Moments of a positive wave function for a linear rotor in an axial field

(a) A linear rotor has H = L² + V with V = −cos θ, in units of its rotational constant. E₀ is its lowest energy with L_z = 1. Enclose E₀ by the method of Handy and Bessis, with no trial state.
(b) As in (a), with V = −2 cos θ.

Bounds are rounded outwards (lower ones down, upper ones up). Gaps and percentages come from the rounded numbers as printed.

(a) Writing ψ = f(θ) sin θ e^(iϕ) turns H into −∇² + V on f, where ∇²f = f″ + 3f′ cot θ, with weight sin³θ, and V gains the constant 2. With c = cos θ ∈ [−1, 1] and the constant 2 included, V = 2 − c.

The lowest eigenfunction f is positive, so μₙ = (cⁿ, f) are moments of a positive measure; set μ₀ = 1. Moving H onto the test function gives Eμₙ = (Hcⁿ, f), which fixes each next moment.

Eμ₀ = 2μ₀ − μ₁ gives μ₁ = 2 − E. As 1 − c ≥ 0, μ₀ − μ₁ ≥ 0, that is E ≥ 1. As c + 1 ≥ 0, μ₀ + μ₁ ≥ 0, that is E ≤ 3.

Eμ₁ = 6μ₁ − μ₂ gives μ₂ = E² − 8E + 12. As (c + 1)(1 − c) ≥ 0, μ₀ − μ₂ ≥ 0, that is −E² + 8E − 11 ≥ 0. Its real zeros are near 1.7639 and 6.24. It is negative on [1, 1.76], so E₀ > 1.76. By Cauchy–Schwarz, μ₀μ₂ − μ₁² ≥ 0, that is E ≤ 2.

Eμ₂ = −2μ₀ + 12μ₂ − μ₃ gives μ₃ = −E³ + 20E² − 108E + 142. By Cauchy–Schwarz with weight 1 − c, (μ₀ − μ₁)(μ₂ − μ₃) − (μ₁ − μ₂)² ≥ 0, that is −3E³ + 25E² − 45E + 15 ≥ 0. Its real zeros are near 0.431, 1.946281 and 5.96. It is negative on [1.76, 1.9462], so E₀ > 1.9462. By Cauchy–Schwarz with weight 1 + c, (μ₀ + μ₁)(μ₂ + μ₃) − (μ₁ + μ₂)² ≥ 0, that is −3E³ + 35E² − 125E + 133 ≥ 0. Its real zeros are near 1.954100, 3.91 and 5.80. It is negative on [1.9542, 2], so E₀ < 1.9542.

Eμ₃ = −6μ₁ + 20μ₃ − μ₄ gives μ₄ = E⁴ − 40E³ + 508E² − 2296E + 2828. By Cauchy–Schwarz with weight 1 − c², (μ₀ − μ₂)(μ₂ − μ₄) − (μ₁ − μ₃)² ≥ 0, that is −E⁵ + 28E⁴ − 278E³ + 1206E² − 2217E + 1422 ≥ 0. Its real zeros are near 1.56, 1.950179, 6.00, 6.53 and 12.0. It is negative on [1.9462, 1.9501], so E₀ > 1.9501. By Cauchy–Schwarz with weight c², μ₂μ₄ − μ₃² ≥ 0, that is −2E⁵ + 56E⁴ − 559E³ + 2487E² − 4876E + 3443 ≥ 0. Its real zeros are near 1.950449, 2.06, 5.86, 6.04 and 12.1. It is negative on [1.9505, 1.9542], so E₀ < 1.9505.

So 1.95010 ≤ E₀ ≤ 1.95050, a gap of 0.014% of the height above the bottom of the well (2.95). Numerically (uncertified) E₀ ≈ 1.950334. On the same scale the lower bounds 1.00000, 1.76000, 1.94620 and 1.95010 miss it by 32%, 6.5%, 0.14% and 0.0079%, and the upper bounds 3.00000, 2.00000, 1.95420 and 1.95050 by 36%, 1.7%, 0.13% and 0.0056%.

(b) With c = cos θ ∈ [−1, 1] and the constant 2 included, V = 2 − 2c.

Eμ₀ = 2μ₀ − 2μ₁ gives μ₁ = (2 − E)/2. As 1 − c ≥ 0, μ₀ − μ₁ ≥ 0, that is E ≥ 0. As c + 1 ≥ 0, μ₀ + μ₁ ≥ 0, that is E ≤ 4.

Eμ₁ = 6μ₁ − 2μ₂ gives μ₂ = (E² − 8E + 12)/4. As (c + 1)(1 − c) ≥ 0, μ₀ − μ₂ ≥ 0, that is −E² + 8E − 8 ≥ 0. Its real zeros are near 1.1716 and 6.83. It is negative on [0, 1.17], so E₀ > 1.17. By Cauchy–Schwarz, μ₀μ₂ − μ₁² ≥ 0, that is E ≤ 2.

Eμ₂ = −2μ₀ + 12μ₂ − 2μ₃ gives μ₃ = (−E³ + 20E² − 108E + 136)/8. By Cauchy–Schwarz with weight 1 − c, (μ₀ − μ₁)(μ₂ − μ₃) − (μ₁ − μ₂)² ≥ 0, that is −3E³ + 20E² − 8E − 32 ≥ 0. Its real zeros are near −1.02, 1.77398 and 5.91. It is negative on [1.17, 1.773], so E₀ > 1.773. By Cauchy–Schwarz with weight 1 + c, (μ₀ + μ₁)(μ₂ + μ₃) − (μ₁ + μ₂)² ≥ 0, that is −3E³ + 40E² − 168E + 192 ≥ 0. Its real zero is near 1.83253. It is negative on [1.833, 2], so E₀ < 1.833.

Eμ₃ = −6μ₁ + 20μ₃ − 2μ₄ gives μ₄ = (E⁴ − 40E³ + 508E² − 2272E + 2672)/16. By Cauchy–Schwarz with weight 1 − c², (μ₀ − μ₂)(μ₂ − μ₄) − (μ₁ − μ₃)² ≥ 0, that is −E⁵ + 28E⁴ − 272E³ + 1080E² − 1536E + 576 ≥ 0. Its real zeros are near 0.577, 1.802804, 6.00, 7.82 and 11.8. It is negative on [1.773, 1.8028], so E₀ > 1.8028. By Cauchy–Schwarz with weight c², μ₂μ₄ − μ₃² ≥ 0, that is −E⁵ + 28E⁴ − 278E³ + 1230E² − 2408E + 1696 ≥ 0. Its real zeros are near 1.806763, 2.28, 5.43, 6.14 and 12.3. It is negative on [1.8068, 1.833], so E₀ < 1.8068.

Eμ₄ = −12μ₂ + 30μ₄ − 2μ₅ gives μ₅ = (−E⁵ + 70E⁴ − 1708E³ + 17464E² − 70448E + 79584)/32. As (c + 1)²(1 − c)³ ≥ 0, μ₀ − μ₁ − 2μ₂ + 2μ₃ + μ₄ − μ₅ ≥ 0, that is E⁵ − 68E⁴ + 1620E³ − 16304E² + 65184E − 73344 ≥ 0. Its real zeros are near 1.804106, 6.05, 12.1, 19.4 and 28.7. It is negative on [1.8028, 1.8041], so E₀ > 1.8041. As (c + 1)³(1 − c)² ≥ 0, μ₀ + μ₁ − 2μ₂ − 2μ₃ + μ₄ + μ₅ ≥ 0, that is −E⁵ + 72E⁴ − 1780E³ + 18304E² − 74016E + 83712 ≥ 0. Its real zeros are near 1.806072, 6.04, 12.0, 19.8 and 32.4. It is negative on [1.8061, 1.8068], so E₀ < 1.8061.

So 1.80410 ≤ E₀ ≤ 1.80610, a gap of 0.052% of the height above the bottom of the well (3.81). Numerically (uncertified) E₀ ≈ 1.805104. On the same scale the lower bounds 0.00000, 1.17000, 1.77300, 1.80280 and 1.80410 miss it by 47%, 17%, 0.84%, 0.060% and 0.026%, and the upper bounds 4.00000, 2.00000, 1.83300, 1.80680 and 1.80610 by 58%, 5.1%, 0.73%, 0.045% and 0.026%.